An atom without the Pauli principle: 28 bosons around a charge 28

In atomic units and in the continuum, 28 bosons of unit mass around a fixed charge 28 have H = Σ (pᵢ²/2 − 28/rᵢ) + Σ 1/rᵢⱼ, with 378 pairs. Bound the lowest energy E.

Final and intermediate bounds are rounded outwards (lower ones down, upper ones up), with their coefficients rounded in the safe direction. Gaps and percentages come from the printed numbers.

1. No repulsion. All 28 can be in 1s, so E ≥ −28·28²/2 = −10976.

2. Pair projections. Let Pᵢ project particle i on e^(−28r), outside which its energy is at least −98. Two particles in e^(−28r) have ⟨r₁₂⟩ = 5/64, so by Cauchy–Schwarz 1/rᵢⱼ ≥ 12.8PᵢPⱼ. With n = Σ Pᵢ,
H ≥ −2744 − 294n + 6.4n(n − 1).
Raising n lowers this while n < 735/32, so the worst n is 23: E ≥ −2744 − 6762 + 3238.4 ≥ −6268.

3. Onsager's inequality with a fitted potential. The kernel (1 − e^(−μr))/r < 1/r is positive definite, and completing its square about a potential u(r)/r with u(0) = 0 gives Σ 1/rᵢⱼ ≥ Σ u(rᵢ)/rᵢ − ½∫(u′² + u″²/μ²)dr − 14μ. Choose a positive orbital φ with the cusp 28, and read off the Φ = u/r that makes it the ground state of p²/2 − 28/r + Φ. The rows are at and near φ's optimized power.
For φ = y·e^(−15r) with y = 1/(1 + 13r), the level is −112.5 and Φ = 364y + 169y². Then u′ = 195y² + 338y³, u″ = −13(390y³ + 1014y⁴) and dr = −dy/(13y²), so
∫u′² = (195²/3 + 195·169 + 0.8·169²)/13 ≤ 5268, ∫u″² = 13·(0.8·195² + 4·195·169 + 36·169²/7) ≤ 4019000,
and μ = 70 gives E ≥ −28·112.5 − 5268/2 − 4019000/(2·70²) − 980 ≥ −7175.
For φ = y^2.2·e^(−10.4r) with y = 1/(1 + 8r), the level is −54.08 and Φ = 323.84y + 225.28y². Then u′ = 98.56y² + 450.56y³, u″ = −8(197.12y³ + 1351.68y⁴) and dr = −dy/(8y²), so
∫u′² = (98.56²/3 + 98.56·225.28 + 0.8·225.28²)/8 ≤ 8256, ∫u″² = 8·(0.8·98.56² + 4·98.56·225.28 + 36·225.28²/7) ≤ 2861000,
and μ = 60 gives E ≥ −28·54.08 − 8256/2 − 2861000/(2·60²) − 840 ≥ −6880.

4. A trial state. All 28 in e^(−ζr), where ⟨1/r₁₂⟩ = 5ζ/8, have ⟨H⟩ = 14ζ² − 784ζ + 945ζ/4. At ζ = 313/16, E ≤ −28·(313/16)²/2 ≤ −5357.

Result: −6268 ≤ E ≤ −5357. Relative to the trial energy's rise above step 1, 5619, the gaps are 16.2% (pair projections) and 27.1% (Onsager, fitted orbital). The best product state has −5512 (uncertified), 756 above the lower bound and 155 below the upper. For the power 2.2, the terms in μ come to about 1237, or 81.2% of that bound's gap of 1523.

Second case. 28 bosons of unit mass around a fixed charge 35 have H = Σ (pᵢ²/2 − 35/rᵢ) + Σ 1/rᵢⱼ, with 378 pairs.

1. No repulsion. All 28 can be in 1s, so E ≥ −28·35²/2 = −17150.

2. Pair projections. Let Pᵢ project particle i on e^(−35r), outside which its energy is at least −1225/8. Two particles in e^(−35r) have ⟨r₁₂⟩ = 1/16, so by Cauchy–Schwarz 1/rᵢⱼ ≥ 16PᵢPⱼ. With n = Σ Pᵢ,
H ≥ −8575/2 − 3675n/8 + 8n(n − 1).
Raising n lowers this while n < 3675/128, so the worst n is 28: E ≥ −8575/2 − 25725/2 + 6048 ≥ −11110.

3. Hulthén screening. With v = δ/(e^(δr) − 1), 28 bosons in the potential −35v have at least S = −14(35 − δ/2)² = −17150 + 490δ − 7δ²/2. A cloud with potential Q(1/r − v) turns p²/2 − 35/r into Q/35 of the screened operator plus 1 − Q/35 of the bare one, and each is filled separately. The kernel w = 1/r − v has a positive Fourier transform (Mathieu's inequality), and w(0) = δ/2. So the w-energy of 28 unit charges and a central −Q, self-energies included, isn't negative: Σ 1/rᵢⱼ ≥ QΣ w(rᵢ) − (28 + Q²)δ/4. The rows show the best Q from a scan of integers, and a few others.
Q = 14: E ≥ (2/5)S − (3/5)·17150 − (28/4 + 196/4)δ ≥ −17150 + 140δ − 1.4δ², at least −13650 for δ = 50.
Q = 19: E ≥ (19/35)S − (16/35)·17150 − (28/4 + 361/4)δ ≥ −17150 + 168.7δ − 1.9δ², at least −13410 for δ = 44.
Q = 28: E ≥ (4/5)S − (1/5)·17150 − (28/4 + 784/4)δ ≥ −17150 + 189δ − 2.8δ², at least −13970 for δ = 34.

4. Onsager's inequality with a fitted potential. The kernel (1 − e^(−μr))/r < 1/r is positive definite, and completing its square about a potential u(r)/r with u(0) = 0 gives Σ 1/rᵢⱼ ≥ Σ u(rᵢ)/rᵢ − ½∫(u′² + u″²/μ²)dr − 14μ.
For φ = y^0.7·e^(−22.4r) with y = 1/(1 + 18r), the level is −250.88 and Φ = 509.04y + 192.78y². Then u′ = 316.26y² + 385.56y³, u″ = −18(632.52y³ + 1156.68y⁴) and dr = −dy/(18y²), so
∫u′² = (316.26²/3 + 316.26·192.78 + 0.8·192.78²)/18 ≤ 6892, ∫u″² = 18·(0.8·316.26² + 4·316.26·192.78 + 36·192.78²/7) ≤ 9271000,
and μ = 90 gives E ≥ −28·250.88 − 6892/2 − 9271000/(2·90²) − 1260 ≥ −12310.
For φ = y^1.3·e^(−19.4r) with y = 1/(1 + 12r), the level is −188.18 and Φ = 489.84y + 215.28y². Then u′ = 274.56y² + 430.56y³, u″ = −12(549.12y³ + 1291.68y⁴) and dr = −dy/(12y²), so
∫u′² = (274.56²/3 + 274.56·215.28 + 0.8·215.28²)/12 ≤ 10110, ∫u″² = 12·(0.8·274.56² + 4·274.56·215.28 + 36·215.28²/7) ≤ 6422000,
and μ = 80 gives E ≥ −28·188.18 − 10110/2 − 6422000/(2·80²) − 1120 ≥ −11950.
For φ = y³·e^(−9.8r) with y = 1/(1 + 8.4r), the level is −48.02 and Φ = 458.64y + 423.36y². Then u′ = 35.28y² + 846.72y³, u″ = −8.4(70.56y³ + 2540.16y⁴) and dr = −dy/(8.4y²), so
∫u′² = (35.28²/3 + 35.28·423.36 + 0.8·423.36²)/8.4 ≤ 18900, ∫u″² = 8.4·(0.8·35.28² + 4·35.28·423.36 + 36·423.36²/7) ≤ 8254000,
and μ = 80 gives E ≥ −28·48.02 − 18900/2 − 8254000/(2·80²) − 1120 ≥ −12560.

5. A trial state. All 28 in e^(−ζr), where ⟨1/r₁₂⟩ = 5ζ/8, have ⟨H⟩ = 14ζ² − 980ζ + 945ζ/4. At ζ = 425/16, E ≤ −28·(425/16)²/2 ≤ −9870.

Result: −11110 ≤ E ≤ −9870. Relative to the trial energy's rise above step 1, 7280, the gaps are 17.0% (pair projections), 48.6% (Onsager, Hulthén cloud) and 28.6% (Onsager, fitted orbital). The best product state has −10030 (uncertified). For the power 1.3, the terms in μ come to about 1620, or 77.9% of that bound's gap of 2080.